Bounding an observable with 2-RDM conditions: 7 electrons in 6 orbitals of the radical CNCCO[O] with its C4–O5 bond stretched to 1.65 Å

The radical C₃H₈NO₂ (SMILES CNCCO[O], with its heavy atoms numbered from the left), with its C4–O5 bond stretched from 1.39 to 1.65 Å. Bond lengths in Å: O5–O6 1.32; C4–H13 1.10. We keep 7 electrons in 6 localized ROHF/6-31G orbitals of the doublet, and freeze the other 42. Filled in the mean field: 1 = σ(C4–H13), 2 = π(O5–O6), 3 = σ(C4–O5). Half filled: 4 = π*(O5–O6). Empty: 5 = σ*(C4–O5), 6 = σ*(C4–H13).

H = Σ h_pq E_pq + ½ Σ (pq|rs)(E_pq E_rs − δ_qr E_ps), where E_pq = a_p†a_q + b_p†b_q, and a and b annihilate up and down electrons. Our bounds are for this finite model, defined by these rounded integrals, with h_pq = h_qp, (pq|rs) = (qp|rs) = (rs|pq) and all others zero. Repulsion integrals under 8 were replaced by their mean field. All energies are in millihartree.
h11 = −2821, h22 = −3318, h33 = −3766, h44 = −2496, h55 = −2778, h66 = −1931, h12 = −26, h13 = −122, h14 = −8, h15 = −134, h16 = −221, h23 = −16, h24 = −229, h26 = 27, h35 = 336, h36 = 7, h46 = 7, h56 = −115
(11|11) = 692, (11|22) = 249, (11|33) = 355, (11|44) = 208, (11|55) = 438, (11|66) = 637, (22|22) = 689, (22|33) = 591, (22|44) = 449, (22|55) = 458, (22|66) = 249, (33|33) = 745, (33|44) = 358, (33|55) = 600, (33|66) = 354, (44|44) = 738, (44|55) = 298, (44|66) = 204, (55|55) = 604, (55|66) = 438, (66|66) = 635
(13|13) = 11, (15|15) = 29, (16|16) = 159, (23|23) = 47, (24|24) = 98, (25|25) = 17, (35|35) = 167, (36|36) = 11, (56|56) = 26
(11|23) = 9, (11|24) = 18, (11|26) = 10, (11|35) = 91, (11|36) = 26, (11|46) = 8, (22|13) = 8, (22|15) = 24, (22|16) = 32, (22|24) = 110, (22|26) = −22, (22|35) = −166, (22|36) = −17, (22|46) = −11, (22|56) = 21, (33|13) = 20, (33|15) = 36, (33|16) = 72, (33|24) = 107, (33|26) = −12, (33|35) = −123, (33|36) = −11, (33|56) = 26, (44|13) = 8, (44|14) = 8, (44|15) = 15, (44|16) = 13, (44|24) = −113, (44|35) = −70, (44|46) = −12, (44|56) = 12, (55|13) = 16, (55|15) = 19, (55|16) = 108, (55|24) = 74, (66|16) = −13, (66|24) = 20, (66|26) = 10, (66|35) = 90, (66|36) = 22, (66|46) = 8
(13|15) = 16, (13|16) = 13, (13|56) = 13, (15|36) = 11, (15|56) = 24, (16|24) = 9, (16|35) = 35, (23|25) = −24, (23|34) = 18, (23|45) = −10, (24|35) = −46, (25|34) = −10, (26|35) = 12, (35|36) = 15, (35|56) = −11, (36|56) = 13

We want two-sided bounds on A = E51, the one-electron density matrix element between σ(C4–H13) and σ*(C4–O5), in the lowest doublet. Which conditions matter for it? The variational 2-RDM (two-electron reduced density matrix) lower bound, or bootstrap, is a semidefinite program. Its unknowns are the one- and two-body moments (expectation values), and it minimizes ⟨H⟩ under conditions that the true state meets. The moments that it finds, the minimizer, need not be those of any state. They can be taken real, and averaged over spin rotations. For an open shell, averaging over rotations makes the program smaller but the bound weaker. We start with the sum rules ⟨N⟩ = 7, ⟨E_pq N⟩ = 7⟨E_pq⟩ and ⟨S²⟩ = ¾, and with ⟨O†O⟩ ≥ 0 for every O that removes two electrons (the P condition), adds two (Q) or moves one (G). To bound A, we minimize ⟨A⟩ or ⟨−A⟩ instead, with the ceiling ⟨H⟩ ≤ −13621.90, which is just above the energy of CISD (up to two electrons moved from 222100). We build several such CI states with the help of the exact eigenvector, and pick one with a small error. At each step we try further conditions, going on to larger ones, up to a limit, if none gains much. We shortlist them by their results, and from that list keep the cheapest that narrows the range at least two thirds as much as the best. Tables also give the gain in the energy bound.

For orbital 1, say, α1 = a1†a1, β1 = b1†b1, α1′ = 1 − α1, n1 = E11, m1 = 2 − n1, q1 = n1 − 1, S1 is its spin, and z1, s1 and d1 project on zero, single and double occupation. A configuration lists the number of electrons in each orbital. We compare with a trial state, here the lowest doublet eigenvector, at −13622.508. Its main configurations, with their weights rounded down, are 222100 97.5%, 220120 1.1%, 022102 0.81%, 211210 0.19%, 121111 0.09%, 221110 0.04%. Numbers are computed in floating point unless they are called proved. Proved bounds are rounded outwards. Unproved energies and gains can be off by 1 in their last digit, as we round them so that they add up. Working uses the printed numbers, an expectation value given without working uses the unrounded moments, and a 0 may be a small number rounded.

The trial state has ⟨A⟩ = −0.0045. Adding λA to H, made Hermitian, would change its energy by λ⟨A⟩ − ½χλ² to second order, with χ = 1.47 per hartree. So actual states with a small extra energy g can shift ⟨A⟩ by about √(2χg). P, Q and G bound the energy by −13625.167, which is g = 3.267 below the ceiling, and that suggests a range of ±0.0980. Diagonalizing H + λA for all λ shows that actual doublet states within that g shift it by −0.0980 and +0.0977 at most.

Step 1. The range is −0.1038 to 0.0917, a width of 0.1955. We always look at the end that is further from the trial state's value. Here that is the lower end, the minimizer of ⟨A⟩. We show a few of the moments, rounded, in units of 10⁻⁴. We mostly pick ones that differ a lot from the trial state's, or that A or a test below depends on.
moment | meaning | trial state | minimizer
m1n5 | holes in σ(C4–H13) times electrons in σ*(C4–O5) | 26 | 186
S1·S5 | spin correlation of σ(C4–H13) and σ*(C4–O5) | 2 | −37
S3·S4 | spin correlation of σ(C4–O5) and π*(O5–O6) | −1 | 37
S4·S6 | spin correlation of π*(O5–O6) and σ*(C4–H13) | 0 | −40
E51 | an electron from σ(C4–H13) to σ*(C4–O5) | −45 | −1038
E13E53 | electrons from σ(C4–O5) to σ(C4–H13) and from σ(C4–O5) to σ*(C4–O5) | −7 | −118
E52E43 | electrons from π(O5–O6) to σ*(C4–O5) and from σ(C4–O5) to π*(O5–O6) | −147 | −47
Against the trial state, the minimizer changes the terms of H that move no electrons by +6.78. Among the others, it saves most on moving two electrons from π(O5–O6) and σ(C4–O5) to π*(O5–O6) and σ*(C4–O5) (−0.96), then two electrons from σ(C4–H13) and σ(C4–O5) to σ*(C4–O5) and σ*(C4–H13) (−0.91), then a pair from σ(C4–H13) to σ*(C4–H13) (−0.77).

In the first two steps we search separately for broken equations ⟨[H, E_pq]⟩ = 0, and may reserve a numbered test for one of them, even if other kinds of test promise more. To find the other numbered tests, we scan thousands of simple inequalities at the minimizer, and pick a few that it breaks, favouring short ones with a large estimated gain.

(1) An eigenstate's energy doesn't change to first order when σ(C4–H13) is rotated into σ*(C4–O5), so ⟨[H, E51]⟩ = 0. We write out the commutator's largest terms, with the moments as plain numbers, and add the others last.
⟨[H, E51]⟩ = ⟨672 E51 − 72 m3 + 62 E53 + 2 + 36 m3n5 + 156 E13E53 − 133 E61E65 + …⟩ = 672(−0.1038) − 72(0.0297) + 62(0.0331) + 2 + 36(0.0554) + 156(−0.0118) − 133(0.0103) + 4.32 ≈ −64.74, which is impossible.

(2) An odd number of electrons in σ(C4–H13), σ*(C4–O5) and σ*(C4–H13) leaves a net spin. With Y = m1 − n5 − n6 + 1 and T = S1 + S5 + S6, Y + 2Tz is odd, so its square is at least 1, and averaging over rotations gives 3Y² + 4T² ≥ 3.
⟨Y²⟩ = ⟨1 + 3 m1 − n5 − n6 + 2 z1 + 2 d5 + 2 d6 − 2 m1n5 − 2 m1n6 + 2 n5n6⟩ = 10000 + 3(256) − 366 − 195 + 2(95) + 2(132) + 2(90) − 2(186) − 2(380) + 2(70) = 9849
⟨T²⟩ = ⟨¾ s1 + ¾ s5 + ¾ s6 + 2 S1·S5 + 2 S1·S6 + 2 S5·S6⟩ = ¾(66) + ¾(102) + ¾(15) + 2(−37) + 2(−6) + 2(−10) ≈ 31
⟨3Y² + 4T² − 3⟩ = 3(9849) + 4(31) − 30000 = −329, which is impossible. The trial state gives 10.

(3) The spin of π*(O5–O6) can couple to σ(C4–O5) only while that holds one electron, and S3·S4 is −¾ in a singlet and ¼ in a triplet. So S3·S4 ≤ ¼ s3.
⟨¼ s3 − S3·S4⟩ = ¼(47) − 37 = −25.25, which is impossible. The trial state gives 9.7.

Erdahl's T1 condition is ⟨O†O + OO†⟩ ≥ 0 for any sum O of products of three annihilators. The three-body terms cancel. T2 is like T1, but for products of a creator followed by two annihilators. Braces limit O to some orbitals. Doublet or quartet limits O to that spin. We can ask that a few orbitals have a positive reduced density matrix, with only the electron numbers and spins that the other orbitals can complete. Its higher moments are new unknowns, shared with any other condition on those orbitals. The Brillouin conditions are ⟨[H, E_pq]⟩ = 0, which holds in any eigenstate.
A condition's cost is its number of Lagrange multipliers: one for an equation or inequality, and r(r + 1)/2 for each spin block with r rows, which makes 2034 for P, Q and G.
To search for good orbitals for a type of condition, we estimate the gains of many choices for the end that we look at, solve with up to three of the most promising, and list the best for that end. Other candidates may just take the orbitals of a numbered test. In all we solve with 12 conditions, and list 7.
condition | cost | energy gain | least ⟨A⟩ | greatest ⟨A⟩ | width
(1) alone | 1 | 0.000 | −0.0267 | 0.0155 | 0.0422
Brillouin conditions | 15 | 0.000 | −0.0221 | 0.0112 | 0.0333
density matrix of {3,4} | 15 | 0.076 | −0.1028 | 0.0906 | 0.1934
(2) for every choice of orbitals | 20 | 0.290 | −0.0997 | 0.0876 | 0.1873
T1 on {1,5,6} | 37 | 0.713 | −0.0927 | 0.0808 | 0.1735
T2 on {4,5} | 39 | 0.093 | −0.1025 | 0.0904 | 0.1929
quartet T2 on {1,3,6} | 45 | 0.609 | −0.1013 | 0.0887 | 0.1900
The Brillouin conditions close 0% of the energy gap, but 83% of the range. We keep (1) alone.

Step 2. We look at the lower end, the minimizer of ⟨A⟩.
moment | meaning | trial state | minimizer
m1m3 | holes in σ(C4–H13) times holes in σ(C4–O5) | 16 | 177
S4·S6 | spin correlation of π*(O5–O6) and σ*(C4–H13) | 0 | −45
E51 | an electron from σ(C4–H13) to σ*(C4–O5) | −45 | −267
E53 | an electron from σ(C4–O5) to σ*(C4–O5) | 265 | 558
E51E63 | electrons from σ(C4–H13) to σ*(C4–O5) and from σ(C4–O5) to σ*(C4–H13) | −37 | −473

(4) An eigenstate's energy doesn't change to first order when σ*(C4–O5) is rotated into σ(C4–O5), so ⟨[H, E35]⟩ = 0.
⟨[H, E35]⟩ = ⟨−1029 E53 − 123 E53² − 122 m3 − 167 n6 + 166 m1 + 61.5 m3n5 + 246 z3 + …⟩ = −1029(0.0558) − 123(−0.2176) − 122(0.0321) − 167(0.0222) + 166(0.0223) + 61.5(0.0584) + 246(0.0125) + 0.53 ≈ −27.38, which is impossible.

(5) This tests the amplitude for moving two electrons from σ(C4–H13) and σ*(C4–O5) to σ(C4–O5) and σ*(C4–H13) with the T2 operators u = E36a1, v = E31a6 and w = E56a6, writing (u,v) for ⟨u†v + vu†⟩.
(u,u) = ⟨m1 − ½ m1m3 − ½ m1n6 + ½ m3n6 − 2 S3·S6⟩ = 223 − ½(177) − ½(417) + ½(118) − 2(14) = −43, which is already impossible
(v,v) = ⟨m1 − ½ m1m3 − ½ m1n6 + ½ m3n6 − 2 S1·S3⟩ = 223 − ½(177) − ½(417) + ½(118) − 2(−14) = 13
(w,w) = ⟨½ n5 + d6 − ½ n5n6⟩ = ½(342) + 97 − ½(127) = 204.5
(u,v) = ⟨−½ m1 + ¼ m1m3 + ¼ m1n6 − ¼ m3n6 + S1·S3 − S1·S6 + S3·S6⟩ = −½(223) + ¼(177) + ¼(417) − ¼(118) + (−14) − (−6) + 14 = 13.5
(u,w) = ⟨−½ E31E65 − ½ E61E35⟩ = −½(−198) − ½(97) = 50.5
(v,w) = ⟨½ E31E65⟩ = ½(−198) = −99
For O = 3u − v − w, (O,O) = 9(−43) + 13 + 204.5 − 6(13.5) − 6(50.5) + 2(−99) = −751.5, which is impossible. The trial state gives 212.

Three sets in braces give the orbitals for each of O's three factors.
We solve with 12 conditions, and list 7.
condition | cost | energy gain | least ⟨A⟩ | greatest ⟨A⟩ | width
(4) alone | 1 | 0.000 | −0.0254 | 0.0147 | 0.0401
(5) with any coefficients | 6 | 0.359 | −0.0254 | 0.0154 | 0.0408
Brillouin conditions | 15 | 0.000 | −0.0221 | 0.0112 | 0.0333
T2 on {3,5}†{6}{1,6} | 24 | 0.444 | −0.0251 | 0.0153 | 0.0404
T1 on {1,5,6} | 37 | 0.713 | −0.0245 | 0.0135 | 0.0380
quartet T2 on {1,3,5}†{1,5,6}{3,5,6} | 171 | 1.158 | −0.0227 | 0.0123 | 0.0350
T2 on {1,3,5,6}†{6}{1,3} | 172 | 0.787 | −0.0241 | 0.0142 | 0.0383
We keep the Brillouin conditions.

Step 3. We look at the lower end, the minimizer of ⟨A⟩.
moment | meaning | trial state | minimizer
m1m3 | holes in σ(C4–H13) times holes in σ(C4–O5) | 16 | 181
m1n5 | holes in σ(C4–H13) times electrons in σ*(C4–O5) | 26 | 196
S3·S4 | spin correlation of σ(C4–O5) and π*(O5–O6) | −1 | 41
E51 | an electron from σ(C4–H13) to σ*(C4–O5) | −45 | −221
E51E63 | electrons from σ(C4–H13) to σ*(C4–O5) and from σ(C4–O5) to σ*(C4–H13) | −37 | −474

(6) This tests the amplitude for moving two electrons from σ(C4–H13) and σ*(C4–O5) to σ(C4–O5) and σ*(C4–H13) with the T1 operators u = a1b5a6 and v = a3a6b6.
(u,u) = ⟨α1β5α6 + α1′β5′α6′⟩ = ⟨½ m1 − ¼ m1n5 − ¼ m1n6 + ¼ n5n6 − ⅓ S1·S5 + ⅓ S1·S6 − ⅓ S5·S6⟩ = ½(231) − ¼(196) − ¼(433) + ¼(130) − ⅓(11) + ⅓(−5) − ⅓(−16) = −9.25, which is already impossible
(v,v) = ⟨α3α6β6 + α3′α6′β6′⟩ = ⟨½ m3 + d6 − ½ m3n6⟩ = ½(313) + 102 − ½(123) = 197
(u,v) = ⟨−a3†b6†b5a1⟩ = ⟨−⅓ E31E65 − ⅙ E61E35⟩ = −⅓(−208) − ⅙(110) = 51
For O = 4u − v, (O,O) = 16(−9.25) + 197 − 8(51) = −359, which is impossible. The trial state gives 109.

(7) An odd number of electrons in σ(C4–H13), σ*(C4–O5) and σ*(C4–H13) leaves a net spin. With Y = m1 − n5 − n6 + 1 and T = S1 − S5 − S6, Y + 2Tz is odd, so 3Y² + 4T² ≥ 3.
⟨Y²⟩ = ⟨1 + 3 m1 − n5 − n6 + 2 z1 + 2 d5 + 2 d6 − 2 m1n5 − 2 m1n6 + 2 n5n6⟩ = 10000 + 3(231) − 338 − 226 + 2(109) + 2(144) + 2(102) − 2(196) − 2(433) + 2(130) = 9841
⟨T²⟩ = ⟨¾ s1 + ¾ s5 + ¾ s6 − 2 S1·S5 − 2 S1·S6 + 2 S5·S6⟩ = ¾(13) + ¾(51) + ¾(22) − 2(11) − 2(−5) + 2(−16) = 20.5
⟨3Y² + 4T² − 3⟩ = 3(9841) + 4(20.5) − 30000 = −395, which is impossible. The trial state gives 63.

A triangle inequality says that the probabilities of an occupation pattern on three spin orbitals and of its opposite have a nonnegative sum.
We solve with 15 conditions, and list 9.
condition | cost | energy gain | least ⟨A⟩ | greatest ⟨A⟩ | width
(7) alone | 1 | 0.189 | −0.0215 | 0.0105 | 0.0320
(6) with any coefficients | 3 | 0.547 | −0.0208 | 0.0108 | 0.0316
T2 on {1,3} | 39 | 0.003 | −0.0219 | 0.0112 | 0.0331
(7) for every choice of orbitals | 60 | 0.291 | −0.0215 | 0.0104 | 0.0319
density matrix of {1,5,6} | 104 | 1.064 | −0.0191 | 0.0087 | 0.0278
T2 on {1,3}†{1,3}{5,6} | 172 | 1.159 | −0.0191 | 0.0091 | 0.0282
density matrices of {1,3,5} and {1,3,6} | 208 | 1.134 | −0.0183 | 0.0082 | 0.0265
T1 on {1,3,5,6} | 220 | 1.567 | −0.0171 | 0.0071 | 0.0242
all triangle inequalities | 440 | 0.381 | −0.0213 | 0.0102 | 0.0315
We keep the density matrices of {1,3,5} and {1,3,6}.

Step 4. We look at the lower end, the minimizer of ⟨A⟩.
moment | meaning | trial state | minimizer
S3·S4 | spin correlation of σ(C4–O5) and π*(O5–O6) | −1 | 46
S4·S6 | spin correlation of π*(O5–O6) and σ*(C4–H13) | 0 | −52
E51 | an electron from σ(C4–H13) to σ*(C4–O5) | −45 | −183
E53² | a pair from σ(C4–O5) to σ*(C4–O5) | −2130 | −2193
E54² | a pair from π*(O5–O6) to σ*(C4–O5) | 0 | 22

(8) The spin of σ*(C4–H13) can't pair fully with π*(O5–O6) and σ*(C4–O5) at once. They have spin j ≤ 1, and its product with a spin ½ is at least −(j + 1)/2. So S6·(S4 + S5) ≥ −s6.
⟨s6 + S4·S6 + S5·S6⟩ = 20 + (−52) + (−6) = −38, which is impossible. The trial state gives 7.9.

(9) An orbital that is empty or doubly occupied acts as a spin ½ (Anderson's pseudospin), which adding a pair flips. W = ¼[(n4 − 1)(n5 − 1) + (E45² + E54²)] is a product of the pseudospins of π*(O5–O6) and σ*(C4–O5). It is ¼ or −¾ if neither is singly occupied, and otherwise 0. So W ≤ ¼(1 − s4).
⟨¼(1 − s4) − W⟩ = ⟨¼ + ¼ q4 − ¼ s4 − ¼ q4n5 − ½ E54²⟩ = 2500 + ¼(22) − ¼(9971) − ¼(44) − ½(22) = −9.25, which is impossible. The trial state gives 6.

T2′ extends T2 by letting each of its two squares add its own single annihilators, on any of the same orbitals, to O.
We solve with 23 conditions, and list 10. From a long list like this one we also drop some at random, but never the best of all for that end.
condition | cost | energy gain | least ⟨A⟩ | greatest ⟨A⟩ | width
(9) for every choice of orbitals | 30 | 0.000 | −0.0182 | 0.0082 | 0.0264
(8) for every choice of orbitals | 60 | 0.017 | −0.0182 | 0.0082 | 0.0264
T2′ on {3,4} | 81 | 0.013 | −0.0182 | 0.0082 | 0.0264
density matrix of {4,5,6} | 104 | 0.019 | −0.0182 | 0.0082 | 0.0264
doublet T1 on {3,5}{1,3,6}{1,2,5,6} | 435 | 0.427 | −0.0167 | 0.0074 | 0.0241
T2′ on {3,4,5} | 606 | 0.028 | −0.0181 | 0.0081 | 0.0262
T1 on {1,2,3,5,6} | 875 | 0.670 | −0.0157 | 0.0062 | 0.0219
quartet T2 on {1,2,3,4,6}†{1,3,5,6}{2,3,5,6} | 1275 | 0.646 | −0.0156 | 0.0066 | 0.0222
density matrices of {1,3,5,6} and {2,3,4,5} | 1692 | 0.931 | −0.0142 | 0.0051 | 0.0193
all of T1 | 2695 | 0.908 | −0.0146 | 0.0051 | 0.0197
We keep the density matrices of {1,3,5,6} and {2,3,4,5}.

Step 5. We look at the lower end, the minimizer of ⟨A⟩.
moment | meaning | trial state | minimizer
z1 | σ(C4–H13) empty | 85 | 91
S1·S4 | spin correlation of σ(C4–H13) and π*(O5–O6) | 0 | 37
S4·S6 | spin correlation of π*(O5–O6) and σ*(C4–H13) | 0 | −30
E51 | an electron from σ(C4–H13) to σ*(C4–O5) | −45 | −142
E53² | a pair from σ(C4–O5) to σ*(C4–O5) | −2130 | −2176

(10) W = S1·S3 − 2 S1·S4 vanishes unless σ(C4–H13) has an unpaired electron. If only orbital 3 has one too, W ≥ −¾, and if only 4 has, W ≥ −½. If both have, W is −¼ in the quartet and ¼ ± ½√7 in the doublets. So, rounding down, W ≥ −(9/8) s1.
⟨(9/8) s1 + S1·S3 − 2 S1·S4⟩ = (9/8)(19) + (−10) − 2(37) ≈ −63, which is impossible. The trial state gives 8.

We solve with 26 conditions, and list 10.
condition | cost | energy gain | least ⟨A⟩ | greatest ⟨A⟩ | width
(10) alone | 1 | 0.014 | −0.0141 | 0.0051 | 0.0192
T2 on {1}†{1}{4} | 4 | 0.014 | −0.0141 | 0.0051 | 0.0192
density matrix of {1,3,4} | 104 | 0.024 | −0.0141 | 0.0051 | 0.0192
density matrix of {1,4,6} | 104 | 0.069 | −0.0139 | 0.0050 | 0.0189
density matrix of {1,4,5,6} | 846 | 0.103 | −0.0137 | 0.0047 | 0.0184
T1 on {1,2,4,5,6} | 875 | 0.090 | −0.0138 | 0.0049 | 0.0187
quartet T2 on {1,2,3,5,6} | 1275 | 0.176 | −0.0135 | 0.0046 | 0.0181
all of T1 | 2695 | 0.223 | −0.0131 | 0.0042 | 0.0173
T2′ on {1,2,4,6} | 2928 | 0.087 | −0.0139 | 0.0049 | 0.0188
T2 on {1,2,3,4,5,6}†{3,5,6}{1,2,3,5,6} | 9486 | 0.300 | −0.0127 | 0.0041 | 0.0168
We keep all of T1.

For comparison, we add whole conditions to P, Q and G in place of ours.
condition | cost | energy gap | width | width with the Brillouin conditions too
all of T1 | 2695 | 0.618 | 0.1201 | 0.0199
all of T2′ | 30201 | 0.037 | 0.0871 | 0.0136

For the member of the multiplet with Sz = S, which S₊ annihilates, instead of the average over rotations, P, Q and G alone would cost 5772 and leave an energy gap of 1.916.

For the conditions that we kept, the Lagrange multipliers write A and −A as constants plus terms with nonnegative expectation values (sum-of-squares certificates, too long to print). Rounding them and the trial state, checking in exact arithmetic and rounding the result outwards proves −0.0132 ≤ ⟨A⟩ ≤ 0.0042.